Gap of a valence-bond solid of spins 3/2, 1 and 2

An infinite chain repeats the sites A, B, C, D, E, F, of spins 3/2, 1, 3/2, 2, 2, 2. H = Σhᵢ has 2P(5/2) on AB, 2P(5/2) on BC, P(5/2) + P(7/2) on CD, 3P(3) + 2P(4) on DE, 3P(3) + 2P(4) on EF and 2P(5/2) + 3P(7/2) on FA, where P(J) projects two neighbours on total spin J. Bound the bulk gap Δ.

All bounds are rounded outwards (lower ones down, upper ones up). The percentage width comes from the printed bounds, as does the percentage after “at least”, which is rounded down.

The ground state Ω has n = 1, 1, 2, 2, 2, 2 spin-½ singlets on AB, BC, CD, DE, EF, FA, which caps J at 3/2, 3/2, 3/2, 2, 2, 3/2, and is unique by the AKLT argument. With x = Sᵢ·Sᵢ₊₁:
AB, BC: J = 1/2, 3/2, 5/2 has x = −5/2, −1, 3/2, so h = (2x + 5)(x + 1)/10
CD: J = 1/2, 3/2, 5/2, 7/2 has x = −9/2, −3, −1/2, 3, so h = −(2x + 9)(x + 3)(x − 4)/90
DE, EF: J = 0, 1, 2, 3, 4 has x = −6, −5, −3, 0, 4, so h = −(x + 6)(x + 5)(x + 3)(19x − 84)/2520
FA: J = 1/2, 3/2, 5/2, 7/2 has x = −9/2, −3, −1/2, 3, so h = −(2x + 9)(x + 3)(4x − 19)/210

Upper bounds. The single mode ΣuᵢSᵢᶻΩ is orthogonal to Ω. Sᵢᶻ raises a bond's total spin J by at most 1, so the bond costs K|uᵢ − uᵢ₊₁|², with K the product of the top J's probability, the mean squared matrix element and the first penalty. Correlations are ⟨SᵢᶻSⱼᶻ⟩ = (Sᵢ+1)(Sⱼ+1)/3 times −n/(n+2) for each bond between.
bond | J: probability | squared element | K | −n/(n+2)
AB | 1/2: 4/9, 3/2: 5/9 | 3/2 → 5/2: 3/10 | 1/3 | −1/3
BC | 1/2: 4/9, 3/2: 5/9 | 3/2 → 5/2: 3/10 | 1/3 | −1/3
CD | 1/2: 1/2, 3/2: 1/2 | 3/2 → 5/2: 7/10 | 7/20 | −1/2
DE | 0: 1/5, 1: 9/20, 2: 7/20 | 2 → 3: 4/5 | 21/25 | −1/2
EF | 0: 1/5, 1: 9/20, 2: 7/20 | 2 → 3: 4/5 | 21/25 | −1/2
FA | 1/2: 1/2, 3/2: 1/2 | 3/2 → 5/2: 7/10 | 7/10 | −1/2
For uᵢ = (−1)ⁱ a cell has energy 1019/75 and squared norm 4648/143, so Δ ≤ 0.419. Multiplying uᵢ by 2, 1, 6, 5, 0, 3 on A, B, C, D, E, F changes these to 32323/300 and 124418/429, so Δ ≤ 0.372. Optimizing a plane wave that alters Ω's matrix-product tensors on 1, 2, 3 sites (27, 107, 395 parameters, 0.8 s) gives Δ ≤ 0.360, 0.311, 0.304 at a phase per cell of 0. On 2 sites, waves with Sᶻ = 0, 1, 2 give 0.311, 0.311, 0.806.

On three sites the penalized spins of the two bonds overlap by 6j symbols. The lowest sectors of h₁ + h₂ with several states in which both bonds can be penalized:
sites | total spin | bond spins | overlaps | least nonzero level
ABC | 1 | 5/2 × 5/2 | [[1/10]] | 9/5
ABC | 2 | 5/2 × 5/2 | [[3/10]] | 7/5
ABC | 3 | 5/2 × 5/2 | [[3/5]] | 4/5
BCD | 3/2 | 5/2 × 5/2 | [[3/10]] | 50E² − 150E + 91 = 0, E = (15 − √43)/10
BCD | 5/2 | 5/2 × 5/2,7/2 | [[6√14/35,1/√35]] | (E − 1)(25E² − 75E + 28) = 0, E = (15 − √113)/10
BCD | 7/2 | 5/2 × 5/2,7/2 | [[3√105/35,2√70/35]] | 1
CDE | 3/2 | 5/2,7/2 × 3 | [[3√21/35], [√7/35]] | (E − 1)(25E² − 100E + 63) = 0, E = (10 − √37)/5
CDE | 5/2 | 5/2,7/2 × 3,4 | [[13√14/70,3√30/70], [3√42/70,√10/70]] | 875E⁴ − 6125E³ + 13305E² − 10065E + 2016 = 0, E = 0.3100
CDE | 7/2 | 5/2,7/2 × 3,4 | [[2√105/35,4/7], [√70/14,√6/14]] | 70E³ − 490E² + 993E − 549 = 0, E = 0.9042
DEF | 2 | 3,4 × 3,4 | [[1/2,3√7/70], [3√7/70,1/70]] | 48/35
DEF | 3 | 3,4 × 3,4 | [[7/10,√21/14], [√21/14,1/14]] | (70E² − 193E + 72)(70E² − 507E + 720) = 0, E = 0.4448
DEF | 4 | 3,4 × 3,4 | [[1/2,√77/14], [√77/14,3/14]] | (14E − 43)(14E² − 97E + 120) = 0, E = (97 − √2689)/28
EFA | 3/2 | 3 × 5/2,7/2 | [[3√21/35,√7/35]] | 175E³ − 1400E² + 3504E − 2646 = 0, E = 1.407
EFA | 5/2 | 3,4 × 5/2,7/2 | [[13√14/70,3√42/70], [3√30/70,√10/70]] | 12250E⁴ − 122500E³ + 406405E² − 506580E + 169344 = 0, E = 0.5171
EFA | 7/2 | 3,4 × 5/2,7/2 | [[2√105/35,√70/14], [4/7,√6/14]] | 490E³ − 4900E² + 14817E − 13770 = 0, E = 1.866
FAB | 3/2 | 5/2 × 5/2 | [[3/10]] | 7/5
FAB | 5/2 | 5/2,7/2 × 5/2 | [[6√14/35], [1/√35]] | 175E³ − 1225E² + 2482E − 1176 = 0, E = 0.6797
FAB | 7/2 | 5/2,7/2 × 5/2 | [[3√105/35], [2√70/35]] | 35E² − 245E + 404 = 0, E = 2.659
Over all sectors, listed or not, the nonzero levels are at least 4/5 on ABC; 0.4369 on BCD; 0.31 on CDE; 0.4448 on DEF; 0.517 on EFA; 0.6796 on FAB. As H² ≥ Σ(hᵢ + hᵢ₊₁)² − Σhᵢ², and h² is at most its largest weight times h, H² ≥ γH holds with γ, set by DE, equal to 0.31 + 0.4448 − 3, which is not positive.

Lower bounds. Let εₘ be the least nonzero level of m consecutive terms with open ends. Terms more than 1 apart commute, so their products are ≥ 0, and ‖h‖ ≤ 3. Squaring the block and adding its translates, as Knabe did, then gives Δ ≥ (mεₘ − 3)/(m − 1), which no length below makes positive. More flexibly, a semidefinite program makes Σᵢⱼhᵢhⱼ/(m − |i − j|) − γΣhᵢ/m + Y⊗1 − 1⊗Y ≥ 0 on the block, where Y acts on the excited states of m − 1 terms, within each total spin. Over all translates Y cancels and only distant products are missing, so H² ≥ γH and Δ ≥ γ.
m | largest matrix | εₘ ≥ | its total spin and sites | unknowns in Y | γ | seconds
2 | 5 | 0.3100 | 5/2, CDE | 10 | fails (≈ −0.99) | 0.08
3 | 15 | 0.3017 | 3/2, BCDE | 125 | 0.127 | 0.3
4 | 52 | 0.3110 | 3, ABCDE | 1524 | 0.286 | 2
5 | 147 | 0.3125 | 1, FABCDE | – | not run | 0.5

What mattered at m = 4. Each version of that inequality is limited by a worst block state (uncertified), whose products at distance 0, 1, … add up to about the best γ, in units of its energy. With Y = 0 it has 5, 29, 41, 25% of its energy on successive terms, whereas Y forces equal shares, on average over where the block starts.
version | % of its energy in the leading parts of h | products by distance | γ
Y = 0 | DE(3): 36, CD(5/2): 28, EF(3): 23, DE(4): 5, the rest: 8 | 2.300, −2.753, 0.308, 0.004 | none
no products beyond distance 1 | EF(3): 25, DE(3): 21, CD(5/2): 17, FA(5/2): 16, the rest: 21 | 2.291, −2.501 | none
full | CD(5/2): 45, DE(3): 16, EF(3): 13, FA(5/2): 9, the rest: 17 | 1.845, −1.778, 0.208, 0.012 | 0.286

So 0.286 ≤ Δ ≤ 0.304, a width of 5.9% of the upper bound. The bound from the best explicit u above is too high by at least 22%.